The second heavy-hole miniband of a GaAs/AlGaAs superlattice with eight layers in 17.1 nm

At zero in-plane momentum, a heavy hole's envelope u(z) has H = −(d/dz) p (d/dz) + V, with p = (38.1/m) meV nm² for a relative mass m. These model layers repeat without end:

layer | material | d (nm) | V (meV) | m
1 | Al0.4Ga0.6As | 0.8 | 200 | 0.39
2 | GaAs | 4 | 0 | 0.35
3 | Al0.4Ga0.6As | 0.8 | 200 | 0.39
4 | GaAs | 3.5 | 0 | 0.35
5 | Al0.2Ga0.8As | 1.5 | 100 | 0.37
6 | GaAs | 3.5 | 0 | 0.35
7 | Al0.2Ga0.8As | 0.5 | 100 | 0.37
8 | GaAs | 2.5 | 0 | 0.35

Enclose miniband 2 for all Bloch vectors, in meV.

All bounds are rounded outwards (lower ones down, upper ones up). Widths, gaps and percentages come from the printed bounds.

A free (Neumann) cut lets u jump, so it can only lower the levels. A hard (Dirichlet) one forces u = 0, and can only raise them. Neither leaves any dependence on the Bloch vector. Cutting all eight interfaces leaves boxes with levels V + p(jπ/d)², from j = 0 if free and j = 1 if hard. Here p ≈ 97.7, 108.857, 97.7, 108.857, 102.97, 108.857, 102.97, 108.857 and pπ²/d² ≈ 1507, 67.1, 1507, 87.7, 452, 87.7, 4065, 172. Rounded outwards, the free levels start 0, 0, 0 and the hard ones 68, 88, 88.

Cutting through the middles of layers 1, 3, 5 and 7 leaves four wells.

between layers | lowest free levels ≥ | lowest hard levels ≤
1 and 3 | 22.7, 100.1 | 46.6, 186.4
3 and 5 | 24.5 | 51.3, 204.6
5 and 7 | 16.4, 92.1 | 54.7
7 and 1 | 25.6 | 107.6

Sorted, these put miniband 2 in [22.7, 51.3] and miniband 3 above 24.5, which doesn't separate them.

Each level is certified by a count. A layer's solution with end values u and w gives ⟨H − E⟩ = a(u² + w²) − 2buw, where q = √(|E − V|/p), a = pq cot qd and b = pq/sin qd (hyperbolic if E < V). Adding these forms gives an exact Schur complement, a cyclic matrix in which neighbouring interfaces couple by −b (the last by +b if u is antiperiodic). So the levels below E number Σ ⌊qd/π⌋, over layers with E > V, plus that matrix's negative pivots (Wittrick–Williams).

By Floquet theory the bottom of miniband 2 is the second antiperiodic level. At E = 26.9, with p and q unrounded in the later columns:

layer | E − V | q | qd | a | b
1 | −173.1 | 1.3311 | 1.065 | 165.12 | 101.76
2 | 26.9 | 0.4971 | 1.988 | −24.01 | 59.20
3 | −173.1 | 1.3311 | 1.065 | 165.12 | 101.76
4 | 26.9 | 0.4971 | 1.740 | −9.24 | 54.90
5 | −73.1 | 0.8426 | 1.264 | 101.82 | 53.29
6 | 26.9 | 0.4971 | 1.740 | −9.24 | 54.90
7 | −73.1 | 0.8426 | 0.421 | 217.99 | 199.98
8 | 26.9 | 0.4971 | 1.243 | 18.42 | 57.16

From the interface before layer 1, the diagonal is 183.54, 141.11, 141.11, 155.88, 92.58, 92.58, 208.75, 236.41 and the corner entry 57.16. These rounded entries have pivots 184, 84.7, 99.7, 52.0, 34.7, 10.7, −73.7, 51.6, of the same signs as the exact ones, so the count is 0 + 1 = 1 and the bottom is above 26.9.

The top of miniband 2 is the second periodic level. At E = 31.1:

layer | E − V | q | qd | a | b
1 | −168.9 | 1.3149 | 1.052 | 164.15 | 102.20
2 | 31.1 | 0.5345 | 2.138 | −37.07 | 68.99
3 | −168.9 | 1.3149 | 1.052 | 164.15 | 102.20
4 | 31.1 | 0.5345 | 1.871 | −18.00 | 60.90
5 | −68.9 | 0.8180 | 1.227 | 100.07 | 54.03
6 | 31.1 | 0.5345 | 1.871 | −18.00 | 60.90
7 | −68.9 | 0.8180 | 0.409 | 217.30 | 200.31
8 | 31.1 | 0.5345 | 1.336 | 13.90 | 59.82

From the interface before layer 1, the diagonal is 178.05, 127.08, 127.08, 146.15, 82.07, 82.07, 199.30, 231.20 and the corner entry −59.82. These rounded entries have pivots 178, 68.4, 57.5, −35.5, 187, 66.4, 143, −0.97, of the same signs as the exact ones, so the count is 0 + 2 = 2 and the top is below 31.1.

Bisecting on the same count gives the levels for each choice of cut:

cut at | bottom ≥ | top ≤ | excess over the last row's width | time
every interface | 0 | 88 | 2057% | –
every barrier | 22.7 | 51.3 | 601% | 0.4 s
middle of layer 1 only | 25.25 | 31.89 | 63% | 0.1 s on average
middle of layer 2 only | 26.47 | 35.58 | 123% | –
middle of layer 3 only | 26.73 | 36.53 | 140% | –
middle of layer 4 only | 26.72 | 32.45 | 40% | –
middle of layer 5 only | 25.75 | 31.11 | 31% | –
middle of layer 6 only | 24.8 | 37.6 | 214% | –
middle of layer 7 only | 25.3 | 36.0 | 162% | –
middle of layer 8 only | 26.60 | 31.97 | 32% | –
no cut | 26.99 | 31.07 | – | 0.1 s

The free cut in layer 1 loses about 1.7 at the bottom. Adding γu² just after it and subtracting γu² just before it changes nothing in the uncut crystal, but makes the bound 26.59 at γ = 29, 26.99 at γ = 57 and 25.96 at γ = 110 meV nm. These γ are chosen from the uncut crystal's edge state, as about half, once and twice its p(du/dz)/u ≈ 57.2 there.

With no cut, the bottom is also at most 27.00 and the top at least 31.06, so the width lies in [4.06, 4.08]. Miniband 1 ends in [22.48, 22.49], so the gap below lies in [4.50, 4.52]. Miniband 3 starts in [37.64, 37.65], so the gap above lies in [6.57, 6.59].